Bound states of a waveguide dead end with one lead

· · A · · ·
· B C · · ·
· D E · F ·
← G H I J K
· · L · M ·

The lettered columns are 4, 5, 3, 5 and 3 wide, and the rows, from the top, 4, 4, 3, 5 and 3 high. The arrow continues its row or column to infinity. With hard walls, bound the eigenvalues λₙ of −∇² below the continuum.

Bounds are rounded outwards (lower ones down, upper ones up). Gaps and binding energies come from the printed numbers.

The lead is 5 wide, so the continuum's edge is π²/25 = 0.3947842. Cutting off the lead and separating these pieces, with Neumann conditions on all sides that aren't entirely wall, can only lower any level that lies below the edge:

piece | size | hard on | levels/π²
A | 5×4 | left, right, top | too high: (1/5)² + (1/8)² = 89/1600
BCDE | 9×7 | left, right | (1/9)² + 0 = 1/81; (1/9)² + (1/7)² = 130/3969; too high: (2/9)² + 0 = 4/81
F | 5×3 | left, right, top | too high: (1/5)² + (1/6)² = 61/900
GH | 9×5 | no side | 0 + 0 = 0; (1/9)² + 0 = 1/81; too high: 0 + (1/5)² = 1/25
I | 3×5 | bottom, top | too high: 0 + (1/5)² = 1/25
J | 5×5 | no side | 0 + 0 = 0; too high: 0 + (1/5)² = 1/25
K | 3×5 | right, bottom, top | too high: (1/6)² + (1/5)² = 61/900
L, M | 5×3 | left, right, bottom | too high: (1/5)² + (1/6)² = 61/900

With five values below 1/25, at most five levels lie there. Hard walls around BCDEGH (9×12, with 25/1296) prove at least one.

Cut each lead off. A hard wall at the cut raises the levels. A Robin wall with the coefficient κ = √(t − ε), where t is that lead's threshold, can only lower any level that lies below the energy ε. With ε at the edge, finite elements (Lehmann–Goerisch from below, Ritz from above) bracket the count:

lead kept, in widths | Robin levels ≥ | hard levels ≤ | count | time
0 | 0.1517, 0.2738, 0.3042, 0.3719, 0.5157 | 0.1664, 0.2740, 0.3121, 0.4451 | 3 to 4 | 0.3 s
1/2 | 0.1593, 0.2738, 0.3077, 0.3814, 0.4926 | 0.1604, 0.2740, 0.3095, 0.4107 | 3 to 4 | 0.3 s
3/2 | 0.1598, 0.2738, 0.3085, 0.3851, 0.4402 | 0.1599, 0.2740, 0.3087, 0.3935, 0.4929 | 4 | 0.4 s

Putting ε at each level gives the lower bounds below, and trial tails that decay at the rate κ give the upper ones. Binding is the edge minus the upper bound.

n | κ | lower | upper | binding/edge | gap/binding
1 | 0.4846 | 0.159849 | 0.159852 | 59.5% | 0.0013%
2 | 0.3476 | 0.273896 | 0.273918 | 30.6% | 0.018%
3 | 0.2935 | 0.308590 | 0.308596 | 21.8% | 0.0070%
4 | 0.08332 | 0.387825 | 0.387836 | 1.76% | 0.16%

So exactly four levels lie below the edge. The maps give the trial probabilities in percent (uncertified), with the sign of ψ, or ± where both signs matter.

n = 1, with 1% in the lead:
 · <1  ·  ·  ·
 5 10  ·  ·  ·
14 22  · <1  ·
16 30  1 <1 <1
 ·  1  · <1  ·

n = 2, with under 1% in the lead:
  ·  <1   ·   ·   ·
 −2  −4   ·   ·   ·
 −1  −1   ·  +4   ·
 <1  +6 +11 +62  +4
  ·  +1   ·  +4   ·

n = 3, with 1% in the lead:
  ·  +3   ·   ·   ·
+10 +26   ·   ·   ·
 +3  +6   ·  +1   ·
 −8 −25  ±1 +12  +1
  ·  −2   ·  +1   ·

n = 4, with 41% in the lead:
  ·  −1   ·   ·   ·
 <1  −3   ·   ·   ·
 +5  −2   ·  <1   ·
+24 −16  −4  +2  <1
  ·  −2   ·  <1   ·